Ground state of 27 particles with the inverse-cube repulsion 1/r³ in a 2D harmonic trap

27 identical classical particles move in 2 dimensions, each with the energy U = ρ²/2 at distance ρ from the centre. Each of the 351 pairs adds v = 1/r³, with r the straight-line distance. Enclose the lowest energy E₀ over all configurations.

Bounds are rounded outwards (lower ones down, upper ones up). Gaps come from the printed bounds.

The tangent in r² at r = 2.41 gives v ≥ 0.1786 − 0.018451r² (rounded outwards). As Σ_pairs r² ≤ 27 Σρ², each particle is left with U − 0.498177ρ² ≥ 0, and E₀ ≥ 62.6. A regular 27-gon at ρ = 3.11 has the distances 0.722, 1.434, 2.127, 2.792, 3.418, 3.998, 4.524, 4.989, 5.387, 5.711, 5.959, 6.126, 6.209. Unrounded, they give v = 2.656, 0.3388, 0.1039, 0.04597, 0.02504, 0.01565, 0.01080, 0.008052, 0.006398, 0.005368, 0.004727, 0.004351, 0.004177, with U = 4.83605, so E₀ ≤ 217.8.

The best of 600 numerical descents (one mirror line), with its particles grouped by ρ, and with distances and energies from the unrounded positions:
particles | ρ | azimuths φ (°) | nearest r | ΣU | Σv within
4 | 0.72 to 0.79 | 77 170 257 344 | 1.05 to 1.06 | 1.11 | 4.05
9 | 1.62 to 1.88 | 17 56 98 136 177 216 257 297 336 | 1.09 to 1.14 | 13.46 | 6.73
14 | 2.74 to 3.05 | 0 26 51 77 102 127 154 179 205 231 257 282 309 334 | 1.18 to 1.28 | 56.87 | 8.28
Pairs between rows add 10.83 (1 with 2), 2.87 (1 with 3), 14.87 (2 with 3). The total, verified and rounded up, gives E₀ ≤ 119.07.

Let K(x, x′) = Σ_m K_m(ρ, ρ′) cos m(φ − φ′). If each K_m is a positive semidefinite form in a few functions of ρ, then Σ_ij K, with i = j included, is a sum of squares. Subtracting it and sharing the one-body terms among the pairs gives E₀ ≥ 351 min [v − 2K(x, x′) + W(x) + W(x′)] with W = [U − K(x, x)]/26. With functions adapted to the trial configuration above, a semidefinite program picks K at sampled positions, and the minimum is then bounded rigorously on small cells, and far out by the growth of U. Its dual, the relaxed optimum, is a pair distribution that no configuration need have. The table gives its (uncertified) particle count and mean ρ in zones cut midway between the rows above. Gaps are relative to 27a|v′(a)| = 49.3, with a = 1.18 the median nearest distance.
functions for m = 0, 1, … | relaxed optimum | lower bound | gap | seconds
4 2 2 1 1 | 5.47 at 0.69, 16.89 at 1.88, 4.64 at 2.82 | 90.9 | 57% | 5.5
5 3 3 2 2 1 1 1 | 6.33 at 0.9, 10 at 1.86, 10.67 at 2.68 | 104.8 | 29% | 5.7
6 5 4 4 3 3 2 2 2 1 1 1 | 3.88 at 0.74, 9.86 at 1.68, 13.26 at 2.79 | 115.28 | 7.7% | 6.7
8 7 6 6 5 5 5 4 4 3 3 2 2 2 1 1 1 | 4.21 at 0.77, 9.53 at 1.77, 13.26 at 2.87 | 118.37 | 1.4% | 18
11 9 9 8 8 7 7 6 6 6 5 5 4 4 4 3 3 2 2 2 2 1 1 1 | 3.92 at 0.75, 9.54 at 1.75, 13.54 at 2.86 | 118.59 | 0.97% | 43

A harmonic costs nothing on a thin ring where its own sum vanishes. On the trial's largest row, the unrounded angles give Σ_ij cos m(φ − φ′) = 0.005, 1×10⁻⁵, 4×10⁻⁵, 0.0005, 0.04, 9×10⁻⁵, 3×10⁻⁷, 0.0001, 0.14, 0.0003, 0.0009, 0.003, 0.83, 193.38 for m = 1 to 14. Of the best kernel's gap of 0.48 (with shares from unrounded values), 14% is the trial's Σ_ij K, led by m = 0 (4%). Passing from sampled positions to whole cells loses 53%, and the rest is pairs above the minimum.

The number n of particles with ρ < 2.3125 is 13 in the trial and 13.46 in the best kernel's relaxed optimum. Once n is fixed, pairs with two, one or no particles there can have separate minima. For n = 13 a new kernel gives 78 × 0.33579 + 182 × 0.33828 + 91 × 0.33988 ≥ 118.68. One more kernel is made for n = 0 to 12 together and one for n = 14 to 27 together (155 s in all), and each n takes the best bound from any kernel, the earlier ones included:
n | E, at least
0 to 9 | 119.20
10 | 119.06
11 | 118.92
12 | 118.78
13 | 118.68
14 | 118.70
15 | 118.73
16 | 118.76
17 | 118.80
18 | 118.83
19 | 118.86
20 | 118.89
21 | 118.93
22 | 118.96
23 | 118.99
24 | 119.03
25 | 119.06
26 to 27 | 119.09
Bounds above 119.07 rule out all but n = 10 to 25 for a ground state. In all, 118.68 ≤ E₀ ≤ 119.07, a gap of 0.79% against the tangent's 115%.